An off-centre donor in a parabolic wire

The confinement has ω_x = 0.1 and ω_y = 0.1. In effective atomic units and without spin, H = ½p² + 0.005(x − 0.5)² + 0.005y² − 1/r. Enclose E, the lowest level with even parity under y → −y and even parity under z → −z, in the 3D continuum.

Bounds, including intermediate ones, are rounded outwards (lower ones down, upper ones up), and each ε up to which W ≥ 0 is proved is rounded down. Gaps and percentages come from the printed numbers.

Expanded, H = H₀ − 1/r with H₀ = ½p² + 0.005ρ² − 0.005x + 0.00125, where ρ² = x² + y². Its normal modes have Ω = 0.1 along x; Ω = 0.1 along y, and motion along z is free. So its spectrum in the sector starts at E₀ = 0.1.

Dropping the harmonic terms leaves the Coulomb level n = 1, so E ≥ −1/2. Giving 0.495p² to the attraction puts its level n = 1 at −0.5/0.99. Then H₀ − 0.495p² starts at 0.1·√0.01 ≥ 0.0100. Together, E ≥ −0.4951. From above, the trial function e^(−λr) with nℓ, abs(m) = 1s, 0 has ⟨H⟩ = 0.5λ² − λ + 0.00125 + 0.01/λ², and λ = 1 gives E ≤ −0.4887.

To prove E ≥ ε, show that H − ε has no negative eigenvalue. For a share t of the kinetic energy, write H − ε = [t(p² + λ²)/2 − 1/r] + W. The bracket is diagonal in the Sturmians, which are Coulomb functions with the common exponent λ and ⟨1/r⟩ = 1. Its entries are tλn − 1, with n = radial nodes + ℓ + 1, so only the first few are negative. If W ≥ 0, then W ≥ WP(PWP)⁻¹PW for any projector P (Aronszajn), and with P on a few Sturmians that leaves a finite matrix. For one function φ, with w = ⟨s, Wφ⟩ on each Sturmian s, the determinant changes sign, so that one negative eigenvalue is lifted, if ⟨φ, Wφ⟩ + Σw²/(tλn − 1) < 0. Sturmians left out of a table have w = 0.

Take t = 0.993, λ = 1 and ε = −0.4893. Then H₀ − 0.4965p² starts at 0.1·√0.007 ≥ 0.0083666. That is at least ε + tλ²/2 = 0.0072, so W ≥ 0. For the single Sturmian φ with nℓ, abs(m) = 1s, 0,
  Wφ = [0.007/r − 0.00945 + 0.005ρ² − 0.005x]φ.
The table has each operator's element between s and φ at λ = 1. By scaling, w is their sum with the weights −0.00945, 0.005 and −0.005, plus 0.007 for s = φ.
s (nℓ, abs(m)) | overlap | ρ² | x | w | tλn − 1 | w²/(tλn − 1)
1s, 0 | 1 | 2 | 0 | 0.007550 | −0.007 | −0.008143
2s, 0 | −√2/2 | −3√2 | 0 | −0.01453 | 0.986 | 2.141e-4
2p, 1 | 0 | 0 | −√2 | 0.007071 | 0.986 | 5.1e-5
3s, 0 | 0 | 2√3 | 0 | 0.01732 | 1.979 | 1.516e-4
3p, 1 | 0 | 0 | √2/2 | −0.003536 | 1.979 | 6.3e-6
3d, 0 | 0 | −√6 | 0 | −0.01225 | 1.979 | 7.583e-5
4s, 0 | 0 | −1 | 0 | −0.005000 | 2.972 | 8.4e-6
4d, 0 | 0 | 1 | 0 | 0.005000 | 2.972 | 8.4e-6
The last column and ⟨φ, Wφ⟩ = 0.007550 add up to −7.7e-5 < 0. That lifts the bracket's only negative entry, so E ≥ −0.4893.

Now P takes all Sturmians with n ≤ N. The upper bound is Rayleigh–Ritz's in the same shells, with its own λ, and both are checked in interval arithmetic.
N | functions | λ | t | lower | upper | gap/binding | seconds, given λ
1 | 1 | 1 | 0.993 | −0.489231 | −0.48875 | 8.2e-4 | 0.01
2 | 3 | 1 | 0.993 | −0.489192 | −0.489112 | 1.4e-4 | 0.01
3 | 7 | 1 | 0.993 | −0.48917926 | −0.4891737 | 9.4e-6 | 0.01
5 | 22 | 1 | 0.993 | −0.489179081 | −0.489179057 | 4.1e-8 | 0.02
The binding energy obeys 0.589179057 ≤ E₀ − E ≤ 0.589179081, and relative gaps use its lower end. The earlier lower bounds fall short of the best upper one by 1.8% (free atom), 1.0% (shared kinetic energy) and 0.021% (one-function projection). For a host like GaN (mass 0.22, permittivity 9.5) the energy unit is 66.3 meV, so this level lies about 39.1 meV below E₀.

Perturbation theory from −1/2 adds 0.01125 at first order, and −3.583e-4 (ℓ = 0), −5.625e-5 (ℓ = 1) and −8.333e-5 (ℓ = 2) at second order. Its total, −0.4892479, is below the best lower bound by 0.012% of the binding energy.

At N = 2 and λ = 1, a small t leaves more Sturmians with tλn < 1, and a large t makes W ≥ 0 fail sooner:
t | 1/(tλ) | W ≥ 0 is proved up to ε = | lower
0.1 | 10.0 | 0.0448 | none found
0.2 | 5.00 | −0.0106 | none found
0.5 | 2.00 | −0.1793 | −0.48984
0.993 | 1.01 | −0.4882 | −0.489192
0.996 | 1.00 | −0.49168 | −0.49168

The best Ritz function's moments (uncertified), with the first trial's in brackets, are ⟨1/r⟩ ≈ 1.02 (1.00), ⟨x²⟩ ≈ 0.930 (1.00), ⟨y²⟩ ≈ 0.929 (1.00), ⟨z²⟩ ≈ 0.968 (1.00) and ⟨x⟩ ≈ 0.0190 (0). The weights of ℓ = 0 and 1 are 0.9998 and 1.0e-4, with the rest at higher ℓ.

Varying a factor on the confining frequencies:
factor | E₀ | binding at least | at most
0.3 | 0.03 | 0.52899 | 0.52900
0.7 | 0.07 | 0.56459 | 0.56460
1 | 0.1 | 0.58917 | 0.58918
1.4 | 0.14 | 0.61941 | 0.61944

The sector's lowest level of H + gx is concave in g, and its slope is the mean ⟨x⟩. So the chords between lower bounds at ±g and E ≤ −0.489179057 enclose that mean.
g | lower at g | lower at −g | mean ≥ | ≤
0.002 | −0.489148669 | −0.489224723 | 0.0151 | 0.0229
0.0001 | −0.489177199 | −0.489181001 | 0.01858 | 0.01944
0.00002 | −0.489178702 | −0.489179462 | 0.0177 | 0.0203